Ground-state bootstrap of coupled anharmonic modes

On the whole of ℝ², with ħ = 1, H = ½(p_x² + p_y²) + V and
  V = 2x² + x⁴ + 0.5y² + 0.5y⁴ − x²y² + xy + xy².
Bound the ground energy E₀ on both sides.

Bounds, including derived ones, are rounded outwards (lower ones down, upper ones up). Widths, growth factors and percentages come from the printed numbers, and keep two significant digits.

The partial derivatives of V are
  V_x = 4x³ − 2xy² + y² + 4x + y
  V_y = −2x²y + 2y³ + 2xy + x + y
Stationarity, ⟨[H, O]⟩ = 0, gives
  O = xp_x: ⟨p_x²⟩ = 4⟨x⁴⟩ − 2⟨x²y²⟩ + ⟨xy²⟩ + 4⟨x²⟩ + ⟨xy⟩
  O = yp_y: ⟨p_y²⟩ = −2⟨x²y²⟩ + 2⟨y⁴⟩ + 2⟨xy²⟩ + ⟨xy⟩ + ⟨y²⟩
  O = p_x: 4⟨x³⟩ − 2⟨xy²⟩ + ⟨y²⟩ + 4⟨x⟩ + ⟨y⟩ = 0
  O = p_y: −2⟨x²y⟩ + 2⟨y³⟩ + 2⟨xy⟩ + ⟨x⟩ + ⟨y⟩ = 0
So E₀ = ⟨ε⟩, with ε = 3x⁴ − 3x²y² + 1.5y⁴ + 2.5xy² + 4x² + 2xy + y².

Every state has ⟨O†O⟩ ≥ 0, and the ground state also has ⟨O†[H, O]⟩ ≥ 0, as O cannot lower its energy. For O = ∂_x + W, with a polynomial W, these are ⟨P⟩ ≥ 0 and ⟨N⟩ ≥ 0, where
  P = xV_x + W² − W_x, N = ½V_xx − 2WV_x + 0.5|∇W|², and likewise in the other variables.

From below:
  O = ∂_x − 0.1 + 1.9x + 0.3y − 0.2x² + 0.6y²: P₁ = 4.04x⁴ − 2.24x²y² + 0.36y⁴ − 0.76x³ − 0.12x²y + 3.28xy² + 0.36y³ + 7.65x² + 2.14xy − 0.03y² + 0.02x − 0.06y − 1.89
  O = ∂_y + 0.4x + 1.1y − 0.1x²: P₂ = 0.01x⁴ − 2x²y² + 2y⁴ − 0.08x³ − 0.22x²y + 2xy² + 0.16x² + 1.88xy + 2.21y² − 1.1
  ε − 0.5P₁ − 0.5P₂ = 0.975x⁴ − 0.88x²y² + 0.32y⁴ + 0.42x³ + 0.17x²y − 0.14xy² − 0.18y³ + 0.095x² − 0.01xy − 0.09y² − 0.01x + 0.03y + 1.495
This equals 1.44 + vᵀGv, where the positive pivots of G's Gaussian elimination show that it is a sum of squares:
  v = (y², x², y, x, 1), G = [0.32, −0.44, −0.09, −0.07, −0.07; −0.44, 0.975, 0.085, 0.21, 0.01; −0.09, 0.085, 0.05, −0.005, 0.015; −0.07, 0.21, −0.005, 0.075, −0.005; −0.07, 0.01, 0.015, −0.005, 0.055], pivots ≈ 0.32, 0.37, 0.021, 0.017, 0.010
Hence E₀ ≥ 1.44.

From above:
  O = ∂_x + 3.7x − 0.1y: N₃ = −29.6x⁴ + 0.8x³y + 14.8x²y² − 0.4xy³ − 7.4xy² + 0.2y³ − 23.6x² − 6.6xy − 0.8y² + 8.85
  O = ∂_y − 0.1x + 3.2y: N₄ = −0.4x³y + 12.8x²y² + 0.4xy³ − 12.8y⁴ + 0.4x²y − 12.8xy² − 0.8x² − 6.2xy − 3.4y² + x + 5.625
  −ε − 0.15N₃ − 0.17N₄ − 0.22V_x + 0.16V_y = 1.44x⁴ − 0.052x³y − 1.396x²y² − 0.008xy³ + 0.676y⁴ − 0.88x³ − 0.388x²y + 1.226xy² + 0.29y³ − 0.324x² + 0.364xy − 0.522y² − 0.89x − 0.06y − 2.28375
This equals −3.4 + vᵀGv:
  v = (y², xy, x², y, x, 1), G = [0.676, −0.004, −0.72, 0.145, 0.58, −0.3; −0.004, 0.044, −0.026, 0.033, −0.012, 0.05; −0.72, −0.026, 1.44, −0.182, −0.44, −0.45; 0.145, 0.033, −0.182, 0.078, 0.132, −0.03; 0.58, −0.012, −0.44, 0.132, 0.576, −0.445; −0.3, 0.05, −0.45, −0.03, −0.445, 1.11625], pivots ≈ 0.68, 0.044, 0.65, 0.021, 0.020, 0.074
Hence E₀ ≤ 3.4.

Give weight 1 to x and y and weight 2 to each momentum. Both conditions, for all O up to a total weight, and stationarity, for products of two such O, form a semidefinite program in the moments. Its least and greatest ⟨H⟩ bound E₀, and its duals are checked exactly. The width between the bounds is relative to the zero-point energy, E₀ − min V ≈ 1.72.

constraints | free moments | lower | upper | width | seconds
⟨V⟩ with position moments only | 14 | −0.0001 | none | — | 0.009
weight 2, without ⟨O†[H, O]⟩ ≥ 0 | 11 | 1.48 | none | — | 0.01
weight 2 (8 operators) | 17 | 1.48 | 2.56 | 0.63 | 0.03
weight 3 (16 operators) | 35 | 1.7183 | 1.746 | 0.016 | 0.07
weight 4 (30 operators) | 52 | 1.720563 | 1.72092 | 2.1×10⁻⁴ | 0.3
weight 5 (50 operators) | 85 | 1.72058088 | 1.72058153 | 3.8×10⁻⁷ | 2
weight 6 (80 operators) | 115 | 1.72058092 | 1.72058094 | 1.2×10⁻⁸ | 11

Trial states give E₀ ≤ 1.764 (Hartree product) and E₀ ≤ 1.72058093 (44 oscillator states a variable). The bootstrap's upper bound passes the first at weight 3.

With constraints left out at weight 4, each bound's distance from the opposite end of the best interval, [1.72058092, 1.72058093], grows by the factor in brackets:

restriction | lower | upper
no O above weight 2 mixes variables | 1.7174 (×180) | 1.732 (×34)
⟨O†O⟩ only without momenta | 1.46 (×15000) | 1.764 (×130)
⟨O†[H, O]⟩ ≥ 0 only to weight 3, stationarity kept | 1.7183 (×130) | 1.746 (×75)
no O of weight 4 acts on x | 1.71962 (×54) | 1.732 (×34)
no O of weight 4 acts on y | 1.7190 (×88) | 1.735 (×43)

The same constraints bound other means. The further columns are uncertified.

mean of | certified at weight 4 | a loose optimum at weight 2, without ⟨O†[H, O]⟩ ≥ 0 | Hartree product state
x | [−0.09016, −0.08992] | −0.11 | −0.064
y | [0.08816, 0.08862] | 0.11 | 0.029
x² | [0.23234, 0.23254] | 0.28 | 0.21
y² | [0.37608, 0.37690] | 0.52 | 0.33
xy | [−0.06640, −0.06616] | −0.12 | −0.0018
x⁴ | [0.15541, 0.15569] | 0.093 | 0.13
p_x² | [1.18866, 1.18897] | 1.00 | 1.20

The variance of y is at least 0.368, so the dipole sum rule makes its polarizability at least 4 × 0.368² ≥ 0.541. A Gaussian with variances 0.21 and 0.32, centred at (−0.06, 0.02), gives E₀ ≤ 1.7753, above the best upper bound by 3.2% of the zero-point energy. The harmonic approximation min V + ½Σω, with min V ≈ 0 and ω ≈ 0.83, 2.07, gives 1.45, which is provably too low.